Seven neutrons in the 0j15/2 shell with pairing and a quadrupole force: bounds on the lowest I = 41/2 level

Seven neutrons occupy one j = 15/2 orbit, a finite basis of 16 states. In MeV,
H = −1.5 n₀ − 0.86 n₂ − 0.56 n₄ − 0.17 n₆ + 0.22 n₈ + 0.48 n₁₀ + 0.43 n₁₂ − 0.14 n₁₄,
where n_J counts the pairs of angular momentum J = 0, 2, …, 14. The pair energies are those of a quadrupole–quadrupole attraction, rounded, with a further 0.5 MeV of attraction for J = 0. Bound E, the lowest of the ten levels with total spin I = 41/2.

Bounds are rounded outwards (lower ones down, upper ones up), and the certificate's collected terms down. Gaps and percentages come from the printed numbers.

⟨H⟩ depends only on the mean n_J ≥ 0, so minimizing it under any conditions that every state obeys bounds E from below. There are 7·6/2 = 21 pairs, so E ≥ 21·(−1.5) = −31.5. Written as a sum over pairs, I² fixes X = 6 n₂ + 20 n₄ + 42 n₆ + 72 n₈ + 110 n₁₀ + 156 n₁₂ + 210 n₁₄ at I(I + 1) + 7·5·j(j + 1) = 1763/4 + 8925/4 = 2672. These sum rules give −14.20, at n₀ ≈ 8.28 and n₁₄ ≈ 12.72.

The square of the rank-k multipole operator (k = 2, …, 15) can't be negative. Recoupled into pairs, it is G_k = 7 + 2 Σ R_k(J) n_J ≥ 0, with R_k(J) = −16{15/2 15/2 J; 15/2 15/2 k} (a 6j symbol). With v particles unpaired (the seniority), the quasi-spin Casimir gives n₀ = (7 − v)(11 − v)/32. The levels divide into 3 with v = 5 and 7 with v = 7, so n₀ ≤ 3/8.

Of these 15 inequalities the minimum violates eight. Each step imposes the violated one that raises the bound most. Only the closest runners-up are named, and bounds come from the unrounded minima.
1. G₃ = 7 − (881790 n₀ + 642694 n₂ + 194470 n₄ − 236642 n₆ − 400722 n₈ − 164970 n₁₀ + 294294 n₁₂ + 248430 n₁₄)/440895 is −16.7 there. Imposing G₃ ≥ 0 gives E ≥ −6.34, at n₀ ≈ 2.33, n₆ ≈ 7.43 and n₁₄ ≈ 11.24. In its place, G₅ (which was −21) would give −7.68, G₁₅ (which was −9.6) would give −7.99 and n₀ ≤ 3/8 would give −9.31.
2. Imposing n₀ ≤ 3/8 gives E ≥ −5.64, at n₀ = 3/8, n₄ ≈ 4.90, n₆ ≈ 4.34 and n₁₄ ≈ 11.39. In its place, G₄ (which was −5.5) would give −5.79, G₇ (which was −6.1) would give −5.88 and G₅ (which was −3.2) would give −5.92.
3. G₄ = 7 + (529074 n₀ + 297882 n₂ − 57214 n₄ − 233478 n₆ − 82278 n₈ + 179010 n₁₀ + 85722 n₁₂ − 248430 n₁₄)/264537 is −7.8 there. Imposing G₄ ≥ 0 gives E ≥ −4.25, at n₀ = 3/8, n₂ ≈ 3.90, n₆ ≈ 0.516, n₈ ≈ 5.63 and n₁₄ ≈ 10.58. In its place, G₆ (which was −3.3) would give −5.52.
4. G₅ = 7 − (25194 n₀ + 9386 n₂ − 8758 n₄ − 7462 n₆ + 6738 n₈ + 4914 n₁₀ − 9438 n₁₂ + 11154 n₁₄)/12597 is −8.73 there. Imposing G₅ ≥ 0 gives E ≥ −3.26, at n₀ = 3/8, n₂ ≈ 0.00936, n₄ ≈ 6.17, n₈ ≈ 0.435, n₁₀ ≈ 4.25 and n₁₄ ≈ 9.76.
5. G₆ = 7 + (125970 n₀ + 21242 n₂ − 55590 n₄ + 4802 n₆ + 39882 n₈ − 36270 n₁₀ + 16354 n₁₂ − 38870 n₁₄)/62985 is −5.89 there. Imposing G₆ ≥ 0 gives E ≥ −2.85, at n₀ = 3/8, n₂ ≈ 1.71, n₄ ≈ 1.73, n₆ ≈ 3.60, n₁₀ ≈ 3.06, n₁₂ ≈ 1.35 and n₁₄ ≈ 9.19. In its place, G₁₁ (which was −1.2) would give −3.25.
Now all 15 hold. For a certificate, subtract the conditions with rounded multipliers, collect terms, and give all 21 pairs the lowest coefficient:
H ≥ H − 0.4865 G₃ − 0.5101 (3/8 − n₀) − 0.3897 G₄ − 0.2326 G₅ − 0.07239 G₆ − 0.005841 (X − 2672)
≥ 7.1475 − 0.4759 n₀ − 0.4758 n₂ − 0.4758 n₄ − 0.4758 n₆ − 0.4430 n₈ − 0.4759 n₁₀ − 0.4759 n₁₂ − 0.4759 n₁₄
≥ 7.1475 − 21·0.4759 ≥ −2.85.
Leaving out one group at a time, the linear program falls to −9.27 without the odd-rank G_k, to −5.64 without the even-rank G_k and to −3.30 without seniority.

Trial states in this sector bound E from above. The best I = 41/2 vector in 47 determinants (20 ms), with n_J ≈ 0.07, 1.20, 1.38, 2.32, 2.32, 2.94, 3.92, 6.85, gives E ≤ 0.35. (A state of greatest G₂ does as well, to two decimals.) The best vector's excess of 3.20 MeV over −2.85 comes from the certificate's terms (multiplier times value in the unrounded state), led by 0.4865·2.49 for G₃ (38%), 0.3897·2.25 for G₄ (27%), 0.2326·2.79 for G₅ (20%), 0.07239·3.07 for G₆ (7%) and 0.5101·0.305 for (3/8 − n₀) (5%).

For O of the form a†a†a† (T1) or a†a†a (T2), the three-body terms of O†O + OO† ≥ 0 cancel, which leaves 40 matrix conditions on the n_J, of size ≤ 8. Step 5 violates 18, above all T2 at rank 9/2. That one implies 29 n₀ + 19 n₂ + 16 n₄ + 28 n₆ + 19 n₈ + 9 n₁₀ + 105 n₁₂ − 75 n₁₄ ≥ 0, where step 5 has −348, and this cut alone gives −2.09. With all 40, a minimum (uncertified) has n_J ≈ 0.38, 1.03, 2.00, 2.04, 2.05, 2.34, 3.86, 7.30.
conditions | E ≥ | gap | time
sum rules | −14.20 | 735% | <1 ms
linear program | −2.85 | 162% | 2 ms
+ T1 | −2.20 | 129% | 20 ms
+ T2 | −0.71 | 54% | 50 ms
Gaps to the upper bound are shares of the 1.98 MeV spread of the pair energies. So −0.71 ≤ E ≤ 0.35 MeV, with the lower bound from the T2 row, whose own certificate isn't printed.

Nearby spins have these numbers of levels, two lower bounds and upper bound.
I | levels | linear program | + T1, T2 | E ≤
33/2 | 19 | −4.06 | −1.82 | −0.68
35/2 | 18 | −3.85 | −1.63 | −0.82
37/2 | 14 | −3.32 | −1.13 | −0.22
39/2 | 14 | −3.41 | −1.22 | −0.57
41/2 | 10 | −2.85 | −0.71 | 0.35
43/2 | 9 | −2.60 | −0.49 | −0.08
45/2 | 7 | −2.34 | −0.25 | 0.85
47/2 | 6 | −2.06 | −0.01 | 0.48
A further trial vector, of unrestricted spin, puts the ground state at or below −2.42. Run on all 31 possible spins, listed or not, the linear program leaves I ≤ 43/2 for it, the least bound among the rest being −2.34 at I = 45/2. Adding T1 and T2 leaves I ≤ 25/2, the least bound among the rest being −2.31 at I = 27/2.